Ranking 5 shapes of H₅⁴⁺

Shape I: Sites 1–5 are fixed at (0,0,1), (1,1,0), (1,1,2), (2,2,1) and (3,3,2), in units of 0.9/√3.
Shape II: Sites 1–5 are fixed at (0,0,0), (1,1,0), (1,1,2), (2,1,1) and (3,2,1), in units of 0.9/√2.
Shape III: Sites 1–5 are fixed at (0,1,0), (1,0,1), (2,1,0), (3,2,1) and (4,1,2), in units of 0.9/√3.
Shape IV: Sites 1–5 are fixed in the xy plane at (0,1), (1,0), (1,2), (3,0) and (3,2), with x in units of 0.45 and y in units of 0.45√3.
Shape V: Sites 1–5 are fixed at (0,0,2), (1,1,1), (1,1,3), (2,2,0) and (2,2,4), in units of 0.9/√3.
Each site holds a proton. An electron in ℝ³ has H = −½Δ − Σ Zᵢ/rᵢ in atomic units, Zᵢ being the 5 charges and rᵢ its distances to them. How do I, II, III, IV and V rank by the ground energy E, and by E + U with the nuclear repulsion U?

Bounds are rounded outwards (lower ones down, upper ones up). Differences and the percentage come from the printed bounds.

First, each one's point group, its repulsion, and the upper bound from an atomic orbital exp(−Zᵢrᵢ) on the best site:
I (Cs): U = 5/0.9 + 1/√1.08 + 2/√2.16 + 1/1.8 + 1/√5.13 is in [8.875699, 8.875700]. Site 4 feels the potential 3/0.9 + 1/1.47 ≈ 4.01, and gives E ≤ −3.37.
II (C₁): U = 4/0.9 + 1/√1.62 + 4/√2.43 + 1/√5.67 is in [8.216080, 8.216081]. Site 4 feels the potential 3/0.9 + 1/1.56 ≈ 3.97, and gives E ≤ −3.35.
III (C₁): U = 4/0.9 + 1/√1.08 + 2/√2.16 + 2/√2.97 + 1/√5.4 is in [8.358371, 8.358372]. Site 3 feels the potential 2/0.9 + 1/1.04 + 1/1.47 ≈ 3.86, and gives E ≤ −3.33.
IV (C₂v): U = 4/0.9 + 4/√2.43 + 2/1.8 is in [8.121556, 8.121557]. Site 1 feels the potential 2/0.9 + 2/1.56 ≈ 3.50, and gives E ≤ −3.16.
V (C₂v): U = 4/0.9 + 1/√1.08 + 2/√2.97 + 2/1.8 + 1/√4.32 is in [8.159448, 8.159449]. Site 2 feels the potential 2/0.9 + 1/1.04 + 1/1.72 ≈ 3.77, and gives E ≤ −3.27.

By Lieb's monotonicity theorem, E can't fall if none of the 10 distances shrinks. No matching of equal nuclei does that for any two of I, II, III, IV and V.

Write E = −k²/2. Relative to −½Δ + k²/2, each k/rᵢ has the eigenvalue 1/n on the nth shell of Sturmians (hydrogen orbitals with exponent k) about its site. Raising these to 1/(N+1) past shell N can only strengthen the attraction, and dropping them only weaken it, so finite matrices enclose E (Birman–Schwinger). The table has these enclosures, and how many of the 10 pairs they order.
N | I | II | III | IV | V | by E | by E+U | time
2 | [−4.52, −3.63] | [−4.31, −3.38] | [−4.34, −3.39] | [−4.22, −3.30] | [−4.29, −3.31] | 0 | 0 | 0.1 s
4 | [−4.375, −4.300] | [−4.161, −4.091] | [−4.167, −4.088] | [−4.055, −3.985] | [−4.115, −4.034] | 6 | 7 | 0.2 s
6 | [−4.363, −4.344] | [−4.149, −4.131] | [−4.153, −4.134] | [−4.042, −4.023] | [−4.101, −4.080] | 9 | 8 | 0.4 s
9 | [−4.3585, −4.3527] | [−4.1446, −4.1387] | [−4.1489, −4.1430] | [−4.0372, −4.0314] | [−4.0960, −4.0898] | 9 | 10 | 3.0 s

N = 9 leaves open II/III in E. The ground state is invariant under its point group, and the same shells give a floor ρ under the second invariant level. So an invariant Gaussian trial function with variance σ² has Temple's E ≥ ⟨H⟩ − σ²/(ρ − ⟨H⟩).
II: 565 functions (17 s) give E ≤ ⟨H⟩ ≤ −4.1423926 and σ² ≤ 7.55×10⁻⁵; with ρ = −2.86, E(II) ≥ −4.1423926 − 7.55×10⁻⁵/1.2823926 ≥ −4.142452.
III: 565 functions (17 s) give E ≤ ⟨H⟩ ≤ −4.1466403 and σ² ≤ 7.39×10⁻⁵; with ρ = −2.99, E(III) ≥ −4.1466403 − 7.39×10⁻⁵/1.1566403 ≥ −4.146705.

With the best bounds above, the differences in E are III − I in [0.2059, 0.2119], II − III in [0.00418, 0.00432], V − II in [0.0463, 0.0527] and IV − V in [0.052, 0.065]. So I < III < II < V < IV. The widest enclosure is 2.0% of the least difference between I and IV, 0.3155. The single orbitals wrongly put II below III. The differences in E + U are II − V in [0.0039, 0.0103], IV − II in [0.0106, 0.0166], III − IV in [0.1215, 0.1274] and I − III in [0.3054, 0.3114]. So V < II < IV < III < I. II beats IV and V beats IV in spite of more repulsion.